# Decoupling the two spins with squares of Cholesky vectors: one C–C σ bond and two lone pairs of pyruvic acid with its C2–C4 bond stretched to 2.00 Å

Pyruvic acid (C₃H₄O₃, SMILES CC(=O)C(=O)O, with its heavy atoms numbered from the left), with its C2–C4 bond stretched from 1.54 to 2.00 Å. We keep 6 electrons in 4 localized RHF/6-31G orbitals, and freeze the other 40. Filled in the mean field: 1 = sp(O3), 2 = p(O3), 3 = σ(C2–C4). Empty: 4 = σ*(C2–C4). The exchange integrals (pq|pq) listed below are rounded up, to keep the repulsion positive.

H = Σ h_pq E_pq + ½ Σ (pq|rs) (E_pq E_rs − δ_qr E_ps), where E_pq = a†_p↑ a_q↑ + a†_p↓ a_q↓. It is defined by these rounded integrals, in millihartree, with h_pq = h_qp and (pq|rs) = (qp|rs) = (rs|pq). Any others are zero.
h11 = −3529, h22 = −3134, h33 = −2240, h44 = −1887, h12 = −21, h13 = 23, h14 = −32, h23 = −122, h24 = 251, h34 = −195
(11|11) = 883, (11|22) = 703, (11|33) = 238, (11|44) = 305, (22|22) = 729, (22|33) = 280, (22|44) = 347, (33|33) = 576, (33|44) = 523, (44|44) = 530
(12|12) = 103, (13|13) = 2, (14|14) = 16, (23|23) = 10, (24|24) = 50, (34|34) = 149
(11|12) = 4, (11|13) = 5, (11|14) = 31, (11|23) = 8, (11|24) = −128, (11|34) = 54, (22|12) = 5, (22|13) = −2, (22|14) = 14, (22|23) = 16, (22|24) = −115, (22|34) = 62, (33|12) = 5, (33|13) = −5, (33|14) = −18, (33|23) = −5, (33|24) = 61, (33|34) = −34, (44|12) = 2, (44|13) = −6, (44|14) = −14, (44|23) = 7, (44|24) = 44, (44|34) = 16
(12|13) = −4, (12|14) = −34, (12|23) = −2, (12|24) = −2, (12|34) = −1, (13|14) = 3, (13|23) = −2, (13|24) = −2, (13|34) = −7, (14|24) = −8, (14|34) = −1, (23|24) = 1, (23|34) = 35, (24|34) = −7

Proved bounds are rounded outwards, and the gaps between them come from the printed numbers. Means, estimates and other approximate numbers below are rounded one at a time, so a list of them can miss its exact total in the last digit, and one that shows as zero may just be small. The bounds and gains that are used to compare choices come from unrounded coefficients, so a proof with rounded ones can differ from them. Choices that are combined are tuned again together, so their gains do not simply add.

The aim is to bound the lowest energy E of 6 electrons from below. Every level has a state with three electrons of each spin. One spin then has 4 states, against 16 for both together. So the plan is to pay for the repulsion between opposite spins with squares, and to solve what is left for each spin exactly.

## A trial state

H is small enough to diagonalize numerically, so we use the ground state and its energy to choose a short trial state, allowing up to seven configurations and 26 determinants in all. For an upper bound, mix these configurations, where |2↑↓2⟩ means a†_1↑ a†_1↓ a†_2↑ a†_3↓ a†_4↑ a†_4↓ acting on the vacuum, and so on:
φ1 = |2220⟩
φ2 = |2202⟩
φ3 = |2022⟩
φ4 = |2↑↓2⟩ − |2↓↑2⟩
The determinant |2220⟩ has the energy −2·3529 − 2·3134 − 2·2240 + 883 + 729 + 576 + 4·703 + 4·238 + 4·280 − 2·103 − 2·2 − 2·10 = −10964. By the Slater–Condon rules, the lower triangle of ⟨φi|H + 10964|φj⟩ is
φ1: 0
φ2: 149, 1088
φ3: 50, 10, 1571
φ4: 14, −130, −172, 1934
Take ψ = 50 φ1 − 7 φ2 − 2 φ3 − φ4. Then ⟨ψ|H + 10964|ψ⟩ = −56398 and ⟨ψ|ψ⟩ = 2555, so E ≤ −10964 − 56398/2555 ≤ −10986.0.

## The repulsion between the spins

For one spin, let δn1 be the occupation of orbital 1 less its value in φ1, let T12 = a†_1 a_2 + a†_2 a_1, and so on, and let X_pq be δn_p for p = q and T_pq for p < q. Then
H = −4630 + H↑ + H↓ + C, with C = Σ (pq|rs) X_pq↑ X_rs↓.
Here H↑ has all the terms that act only on up electrons, along with the mean field of the down electrons in φ1, and likewise H↓. Eliminate δn4, since the δn add up to zero, and factorize C by Cholesky's method, each time taking the largest remaining diagonal element among the T that excite φ1. With the vectors rounded, and their weights lowered to keep the rest positive,
C = 147 L1↑ L1↓ + 49 L2↑ L2↓ + 14 L3↑ L3↓ + C′
L1 = T34 + 0.26 δn1 + 0.31 δn2 − 0.34 δn3 − 0.01 T12 − 0.05 T13 − 0.01 T14 + 0.23 T23 − 0.05 T24
L2 = T24 − 3.43 δn1 − 3.16 δn2 + 0.29 δn3 − 0.04 T12 − 0.05 T13 − 0.16 T14 + 0.05 T23 + 0.01 T34
L3 = T14 + 1.26 δn1 + 0.25 δn2 − 0.15 δn3 − 2.33 T12 + 0.17 T13 + 0.05 T23 − 0.02 T24 + 0.04 T34
Exact elimination shows that the matrix of C′ is positive too, so C′ is a sum of more such terms.

## The plain squares

The square (L↑ + L↓)² shows that L↑ L↓ ≥ −½ L↑² − ½ L↓². Using this for every term cancels the repulsion within each spin too, and leaves each spin the one-electron operator
F = −3274.5 − 383 δn1 − 156 δn2 − 420.5 δn3 + 90.5 δn4 + 7.5 T12 + 20.5 T13 + 18 T14 − 84 T23 − 78 T24 − 24 T34
Its lowest eigenvalue, rounded down and checked in exact arithmetic, gives Onsager's bound, E ≥ −4630 − 2·3297.6 = −11225.2, which is about 239.2 below the upper bound. In φ1, each T_ia from a filled to an empty orbital has ⟨T_ia²⟩ = 1, so these squares have the mean Σ (ia|ia) = 16 + 50 + 149 = 215.

## Squares that nearly vanish

Let A be the anti-Hermitian partner of L, with a†_i a_a − a†_a a_i in place of each such T_ia, and no other terms. Then L + A annihilates φ1. For any w > 0 and any y,
w |L↑ + y A↑ + L↓/4w|² = ½ L↑ L↓ + w |L↑ + y A↑|² + L↓²/16w,
where |B|² = B†B, and the same square with the spins exchanged pays for the other half. The plain square has w = ¼ and y = 0. With y near 1, a larger w lowers φ1 less, but lowers the state that L excites more. Suppose that L has the weight K, and that the state excited by its first T lies Δ above φ1 in F. If nothing else mattered, the best values would be w = √(Δ² + K²)/4K and y = Δ/√(Δ² + K²), and would raise the bound by K + Δ − √(Δ² + K²).

That estimate takes each vector alone, and ignores all other states and terms. The last column is what each really adds to those above it, with every w and y tuned (computed, not proved).

| vector | K | Δ | estimated w | estimated gain | computed gain |
| --- | --- | --- | --- | --- | --- |
| L1 | 147 | 511 | 0.9 | 126.3 | 80.7 |
| L2 | 49 | 246.5 | 1.3 | 44.2 | 100.3 |
| L3 | 14 | 473.5 | 8.5 | 13.8 | 19.4 |

Treat L1, L2 and L3, and keep the plain squares for the rest. Each spin is then left with the matrix F − Σ K (w |L + y A|² + L²/16w − ½ L²). Rounding can spoil the best w and y, so for a proof we tune them three times, with different safety margins, and keep the best rounded set.
Tuning gives (w, y) = (0.61, 0.88) for L1, (w, y) = (0.37, 1.23) for L2 and (w, y) = (0.51, 1.37) for L3. With one spin's occupations written in a row, the diagonal elements of its matrix are then about
1110: −3197, 1101: −3028, 1011: −3136, 0111: −2875
Its lowest eigenvector has a weight of about 0.99 on the mean field, and its lowest eigenvalue is at least −3197.9. So E ≥ −4630 − 2·3197.9 = −11025.8.

The lower bound is at most 39.8 below the upper bound. Evaluating each nonnegative part in ψ shows where that slack lies.

| part | slack |
| --- | --- |
| the squares for L1 | 5.7 |
| the squares for L2 | 17.1 |
| the squares for L3 | 5.5 |
| the plain squares for the rest of C | 4.5 |
| each spin's matrix, above its lowest eigenvalue | 6.8 |
| rounding of the total and of the rows above | 0.2 |

## Recentring

Each spin can now move away from the mean field without paying for the repulsion between the two spins' displacements. To make it pay, measure each X from a new centre x. Then
C = Σ (pq|rs) [(X↑ − x)_pq (X↓ − x)_rs + x_pq (X↑ + X↓ − x)_rs].
Treat the first term as before, with the same A, and give each spin its own linear term and half of the constant. The best centres are the means of the X in the lowest state, or mixture of states, that results.

In the present eigenvector, the largest means are about 0.02 for T14, −0.14 for T24 and 0.19 for T34. A numerical search leads to the centres −0.04 for δn2, −0.03 for δn3, 0.07 for δn4, 0.01 for T12, 0.07 for T23 and 0.05 for T24.
Tuning gives (w, y) = (0.68, 0.93) for L1, (w, y) = (0.44, 0.99) for L2 and (w, y) = (0.58, 1.05) for L3. With one spin's occupations written in a row, the diagonal elements of its matrix are then about
1110: −3193, 1101: −3086, 1011: −3099, 0111: −2837
Its lowest eigenvector has a weight of about 0.97 on the mean field, and its lowest eigenvalue is at least −3193.2. So E ≥ −4630 − 2·3193.2 = −11016.4.

The lower bound is at most 30.4 below the upper bound. Evaluating each nonnegative part in ψ shows where that slack lies.

| part | slack |
| --- | --- |
| the squares for L1 | 3.3 |
| the squares for L2 | 15.7 |
| the squares for L3 | 3.3 |
| the plain squares for the rest of C | 4.6 |
| each spin's matrix, above its lowest eigenvalue | 3.4 |
| rounding of the total and of the rows above | 0.1 |

## Result

So −11016.4 ≤ E ≤ −10986.0 is proved for this Hamiltonian. The window is 30.4 millihartree wide, against the 22 by which the upper bound lies below the mean-field determinant. Diagonalizing in floating point gives E ≈ −10986.5, which isn't part of the proof.

# The same method for one C–H σ bond and one C–O σ bond of the molecule OCO[SiH3] with its O1–C bond stretched to 1.60 Å

The molecule CH₆O₂Si (SMILES OCO[SiH3], with its heavy atoms numbered from the left), with its O1–C bond stretched from 1.39 to 1.60 Å. Bond lengths in Å: C–H7 1.10. We keep 4 electrons in 4 delocalized RHF/6-31G orbitals, named by their main parts, and freeze the other 38. Filled in the mean field: 1 = σ(C–H7) + σ(O1–C), 2 = σ(C–H7) − σ(O1–C). Empty: 3 = σ*(O1–C), 4 = σ*(C–H7). The exchange integrals (pq|pq) listed below are rounded up, to keep the repulsion positive.

H = Σ h_pq E_pq + ½ Σ (pq|rs) (E_pq E_rs − δ_qr E_ps), where E_pq = a†_p↑ a_q↑ + a†_p↓ a_q↓. It is defined by these rounded integrals, in millihartree, with h_pq = h_qp and (pq|rs) = (qp|rs) = (rs|pq). Any others are zero.
h11 = −2286, h22 = −2056, h33 = −1540, h44 = −1240, h12 = −1, h13 = 119, h14 = −108, h23 = 8, h24 = −108, h34 = 28
(11|11) = 592, (11|22) = 509, (11|33) = 569, (11|44) = 461, (22|22) = 538, (22|33) = 484, (22|44) = 538, (33|33) = 612, (33|44) = 431, (44|44) = 629
(12|12) = 156, (13|13) = 127, (14|14) = 53, (23|23) = 81, (24|24) = 117, (34|34) = 28
(11|12) = −47, (11|13) = −17, (11|14) = 48, (11|23) = −44, (11|24) = 41, (11|34) = −17, (22|12) = 48, (22|13) = −17, (22|14) = 16, (22|23) = 14, (22|24) = 15, (22|34) = −5, (33|12) = −82, (33|13) = −19, (33|14) = 59, (33|23) = −32, (33|24) = 82, (33|34) = 9, (44|12) = 132, (44|13) = −73, (44|14) = 2, (44|23) = 65, (44|24) = −10, (44|34) = −18
(12|13) = −66, (12|14) = −10, (12|23) = 68, (12|24) = −28, (12|34) = −21, (13|14) = −27, (13|23) = −70, (13|24) = −34, (13|34) = 12, (14|23) = −6, (14|24) = 66, (14|34) = −1, (23|24) = 12, (23|34) = 12, (24|34) = 27

The aim is to bound the lowest energy E of 4 electrons from below. Every level has a state with two electrons of each spin. One spin then has 6 states, against 36 for both together.

## A trial state

H is small enough to diagonalize numerically, so we use the ground state and its energy to choose a short trial state, allowing up to seven configurations and 26 determinants in all. For an upper bound, mix these configurations, where |↑↓20⟩ means a†_1↑ a†_2↓ a†_3↑ a†_3↓ acting on the vacuum, and so on:
φ1 = |2200⟩
φ2 = |0220⟩
φ3 = |2002⟩
φ4 = |↑↓20⟩ − |↓↑20⟩
φ5 = |↑↓02⟩ − |↓↑02⟩
φ6 = |2020⟩
φ7 = |↑↑↓↓⟩ + |↑↓↑↓⟩ − 2|↑↓↓↑⟩ − 2|↓↑↑↓⟩ + |↓↑↓↑⟩ + |↓↓↑↑⟩
The determinant |2200⟩ has the energy −2·2286 − 2·2056 + 592 + 538 + 4·509 − 2·156 = −5830. By the Slater–Condon rules, the lower triangle of ⟨φi|H + 5830|φj⟩ is
φ1: 0
φ2: 127, 1562
φ3: 117, 0, 1737
φ4: 140, −94, 0, 3166
φ5: −132, 0, 300, 56, 4260
φ6: 81, 156, 28, −284, 0, 1404
φ7: 204, 78, 78, 252, −144, −126, 21360
Take ψ = 100 φ1 − 8 φ2 − 7 φ3 − 5 φ4 + 4 φ5 − 6 φ6 − φ7. Then ⟨ψ|H + 5830|ψ⟩ = −368077 and ⟨ψ|ψ⟩ = 10243, so E ≤ −5830 − 368077/10243 ≤ −5865.9.

## The repulsion between the spins

For one spin, let δn1 be the occupation of orbital 1 less its value in φ1, let T12 = a†_1 a_2 + a†_2 a_1, and so on, and let X_pq be δn_p for p = q and T_pq for p < q. Then
H = −2148 + H↑ + H↓ + C, with C = Σ (pq|rs) X_pq↑ X_rs↓.
Eliminate δn4, since the δn add up to zero, and factorize C by Cholesky's method, each time taking the largest remaining diagonal element among the T that excite φ1. With the vectors rounded, and their weights lowered to keep the rest positive,
C = 126 L1↑ L1↓ + 107 L2↑ L2↓ + 42 L3↑ L3↓ + 8 L4↑ L4↓ + C′
L1 = T13 + 0.44 δn1 + 0.44 δn2 + 0.43 δn3 − 0.52 T12 − 0.21 T14 − 0.55 T23 − 0.27 T24 + 0.09 T34
L2 = T24 + 0.61 δn1 + 0.37 δn2 + 0.99 δn3 − 0.42 T12 + 0.55 T14 − 0.06 T23 + 0.28 T34
L3 = T23 − 1.76 δn1 − 0.43 δn2 − 1.43 δn3 + 0.69 T12 − 0.02 T13 − 0.4 T14 − 0.01 T24 + 0.47 T34
L4 = T14 − 0.94 δn1 − 0.4 δn2 − 1.66 δn3 + 1.5 T12 − 0.1 T13 − 0.03 T23 − 0.02 T24 − 0.86 T34
Exact elimination shows that the matrix of C′ is positive too, so C′ is a sum of more such terms.

## The plain squares

The square (L↑ + L↓)² shows that L↑ L↓ ≥ −½ L↑² − ½ L↓². Using this for every term cancels the repulsion within each spin too, and leaves each spin the one-electron operator
F = −2030 − 548 δn1 − 408 δn2 + 142 δn3 + 344.5 δn4 + 2.5 T12 + 35.5 T13 + 3 T14 − 23.5 T23 + 0.5 T24 − 4 T34
Its lowest eigenvalue, rounded down and checked in exact arithmetic, gives Onsager's bound, E ≥ −2148 − 2·2032.9 = −6213.8, which is about 347.9 below the upper bound. In φ1, each T_ia from a filled to an empty orbital has ⟨T_ia²⟩ = 1, so these squares have the mean Σ (ia|ia) = 127 + 53 + 81 + 117 = 378.

## Squares that nearly vanish

The last column is what each really adds to those above it, with every w and y tuned (computed, not proved).

| vector | K | Δ | estimated w | estimated gain | computed gain |
| --- | --- | --- | --- | --- | --- |
| L1 | 126 | 690 | 1.4 | 114.6 | 149.5 |
| L2 | 107 | 752.5 | 1.8 | 99.4 | 117.8 |
| L3 | 42 | 550 | 3.3 | 40.4 | 45.4 |
| L4 | 8 | 892.5 | 27.9 | 8.0 | 6.2 |

Treat L1, L2, L3 and L4, and keep the plain squares for the rest.
Tuning gives (w, y) = (0.71, 0.93) for L1, (w, y) = (1.14, 0.99) for L2, (w, y) = (0.81, 1.04) for L3 and (w, y) = (0.76, 1) for L4. With one spin's occupations written in a row, the diagonal elements of its matrix are then about
1100: −1871, 1010: −1766, 0110: −1633, 1001: −1752, 0101: −1426, 0011: −1738
Its lowest eigenvector has a weight of about 0.96 on the mean field, and its lowest eigenvalue is at least −1873.4. So E ≥ −2148 − 2·1873.4 = −5894.8.

The lower bound is at most 28.9 below the upper bound.

| part | slack |
| --- | --- |
| the squares for L1 | 6.0 |
| the squares for L2 | 1.9 |
| the squares for L3 | 5.5 |
| the squares for L4 | 1.7 |
| the plain squares for the rest of C | 4.7 |
| each spin's matrix, above its lowest eigenvalue | 9.0 |
| rounding of the total and of the rows above | 0.1 |

## Recentring

Each spin can now move away from the mean field without paying for the repulsion between the two spins' displacements. To make it pay, measure each X from a new centre x.

In the present eigenvector, the largest means are about −0.17 for T13, 0.27 for T23 and 0.14 for T24. A numerical search leads to the centres −0.01 for δn1, −0.03 for δn2, 0.03 for δn3, 0.01 for δn4, 0.01 for T12, 0.03 for T23, −0.01 for T24 and 0.02 for T34.
Tuning gives (w, y) = (0.79, 0.89) for L1, (w, y) = (1.12, 0.99) for L2, (w, y) = (0.96, 1.03) for L3 and (w, y) = (1.1, 1.04) for L4. With one spin's occupations written in a row, the diagonal elements of its matrix are then about
1100: −1870, 1010: −1818, 0110: −1665, 1001: −1756, 0101: −1464, 0011: −1792
Its lowest eigenvector has a weight of about 0.99 on the mean field, and its lowest eigenvalue is at least −1870.3. So E ≥ −2148 − 2·1870.3 = −5888.6.

The lower bound is at most 22.7 below the upper bound.

| part | slack |
| --- | --- |
| the squares for L1 | 5.8 |
| the squares for L2 | 2.0 |
| the squares for L3 | 4.9 |
| the squares for L4 | 1.5 |
| the plain squares for the rest of C | 4.8 |
| each spin's matrix, above its lowest eigenvalue | 3.7 |

## Result

So −5888.6 ≤ E ≤ −5865.9 is proved for this Hamiltonian. The window is 22.7 millihartree wide, against the 35.9 by which the upper bound lies below the mean-field determinant. Diagonalizing in floating point gives E ≈ −5869.3, which isn't part of the proof.